Casimir inequalities for the spin-(½, 1) Heisenberg ladder with staggered dimerization

Each cell n ∈ ℤ has spins aₙ and bₙ of lengths ½ and 1 (ħ = 1), and

H = Σₙ [4 bₙ·aₙ₊₁ − 8 aₙ·bₙ₊₁ + aₙ·bₙ].

Bound the ground-state energy per cell, e, in exact rationals by adding angular momenta.

Bounds and percentage ranges are rounded outwards (lower ends down, upper ends up), but a fraction's decimal after ≈ is rounded to the nearest. The gap and percentages come from the printed bounds.

Averaged over n, let x = ⟨bₙ·aₙ₊₁⟩, y = ⟨aₙ·bₙ₊₁⟩ and z = ⟨aₙ·bₙ⟩, so that e = 4x − 8y + z. A block here is two groups of spins, with one coupling inside each and one between them. The pairs in a group of total length A add up to [A(A + 1) − Σs(s + 1)]/2, and groups of lengths A ≥ B have a scalar product in [−B(A + 1), AB]. A block's lowest level is a linear inequality on the means, and a linear program combines these.

Single bonds give x ≥ −1, y ≤ 1/2 and z ≥ −1, so e ≥ −4 − 4 − 1 = −9.

Blocks of three spins:
- a₂·(b₁ + b₂) ≥ −½×(2 + 1), so x + z ≥ −3/2 (the last optimum had −2).
Then e = 3x + (x + z) − 8y ≥ −3 − 3/2 − 4 = −17/2 = −8.5. An optimal point is x = −1, y = 1/2, z = −1/2. Such blocks of four, five or six gain nothing in x, y and z alone.

Bring in the uncoupled p = ⟨aₙ·aₙ₊₁⟩, which must cancel in the end:
- With a₁ + b₁ of length ½ or 3/2, 3 a₂·(a₁ + b₁) + a₁·b₁ is at least −9/4 − 1 = −13/4 or −15/4 + 1/2 = −13/4, so 3x + z + 3p ≥ −13/4.
- With a₂ + b₂ of length ½ or 3/2, −3 a₁·(a₂ + b₂) + a₂·b₂ is at least −3/4 − 1 = −7/4 or −9/4 + 1/2 = −7/4, so −3y + z − 3p ≥ −7/4.
Then e = (5/2)x + (1/2)(3x + z + 3p) − (13/2)y + (1/2)(−3y + z − 3p) ≥ −5/2 − 13/8 − 13/4 − 7/8 = −33/4 = −8.25. An optimal point is x = −1, y = 1/2, z = −1/4, p = 0.

Bring in the uncoupled q = ⟨bₙ·bₙ₊₁⟩, r = ⟨bₙ·aₙ₊₂⟩ and t = ⟨aₙ·aₙ₊₂⟩, which must cancel in the end:
- With a₁ + b₁ + a₂ and b₂ + a₃ of lengths (0, ½), (0, 3/2), (1, ½), (1, 3/2), (2, ½) or (2, 3/2), −2 (b₂ + a₃)·(a₁ + b₁ + a₂) + a₁·b₁ + a₁·a₂ + b₁·a₂ + 2 b₂·a₃ is at least −15/4, −3/4, −15/4, −11/4, −11/4 or −15/4, so 3x − 2y − z − p − 2q − 2r − 2t ≥ −15/4.
- With b₁ + b₂ + a₃ of length ½, 3/2 or 5/2, 3 a₂·(b₁ + b₂ + a₃) + b₁·b₂ + b₁·a₃ + b₂·a₃ is at least −9/4 − 2 = −17/4, −15/4 − 1/2 = −17/4 or −21/4 + 2 = −13/4, so 4x + 3z + 3p + q + r ≥ −17/4.
- a₃·(a₁ + b₂) ≥ −½×(3/2 + 1), so x + t ≥ −5/4.
Then e = (41/20)x + (3/20)(3x − 2y − z − p − 2q − 2r − 2t) + (3/10)(4x + 3z + 3p + q + r) + (3/10)(x + t) − (139/20)y + (1/4)(−3y + z − 3p) ≥ −41/20 − 9/16 − 51/40 − 3/8 − 139/40 − 7/16 = −327/40 = −8.175. An optimal point is x = −1, y = 1/2, z = −7/40, p = 1/40, q = 11/40, r = −3/40, t = −1/4.

All two-group blocks of up to six among seven consecutive spins (ordered a₁, b₁, a₂, …), with 12 unknowns, give e ≥ −237/29 ≈ −8.1724 from 7 inequalities, a separate certificate that is not printed. The uncoupled p, q, r and t were picked with hindsight, by trying subsets of the means in this program's certificate.

From above, take products of blocks in which two groups at full length are coupled to their least total spin. The projection theorem gives the moments, and a bond between blocks has their product. Periods of 1, 2, 3 and 4 cells were searched.
- Single spins, repeated every four cells: point a₁, a₂, b₂, b₃ up and b₁, a₃, a₄, b₄ down. Then x = −1/2, y = 1/2 and z = (−2×1/2 + 2×1/2)/4 = 0, so e ≤ −6.
- Pairs: nothing lower was found.
- Up to five spins: nothing lower was found.

Numerically, weighted clusters of 10 spins certify e ≥ −7.227 (0.8 s for the best cluster tried), and a matrix-product state of bond dimension 32 certifies e ≤ −7.000 (1 s). The gap between the rational bounds −237/29 (from all two-group blocks) and −6 is 2.172, about 31% of |e| ≈ 7.000. By the numerical bounds, the rational lower bound's own error is 43 to 54% of that gap.

The matrix-product state has x = −0.8338, y = 0.4530, z = −0.0413, p = 0.0028, q = 0.0024, r = 0.0260 and t = −0.2460 (uncertified). Its excess over −327/40 is the sum of each inequality's slack times its multiplier:

inequality | slack | multiplier | product
x ≥ −1 | 0.1662 | 41/20 | 0.3407
3x − 2y − z − p − 2q − 2r − 2t ≥ −15/4 | 0.8163 | 3/20 | 0.1224
4x + 3z + 3p + q + r ≥ −17/4 | 0.8277 | 3/10 | 0.2483
x + t ≥ −5/4 | 0.1702 | 3/10 | 0.0511
y ≤ 1/2 | 0.0470 | 139/20 | 0.3267
−3y + z − 3p ≥ −7/4 | 0.3413 | 1/4 | 0.0853

These products, from the rounded means, add up to 1.1745.

With coupling J on the z bonds, e = 4x − 8y + Jz. Leaving out the uncoupled pairs, the inequalities above give:

J | optimal x, y, z | e ≥
0 to 4 | −1, 1/2, −1/2 | −8 − (1/2)J
4 to 32 | −1/2, 1/2, −1 | −6 − J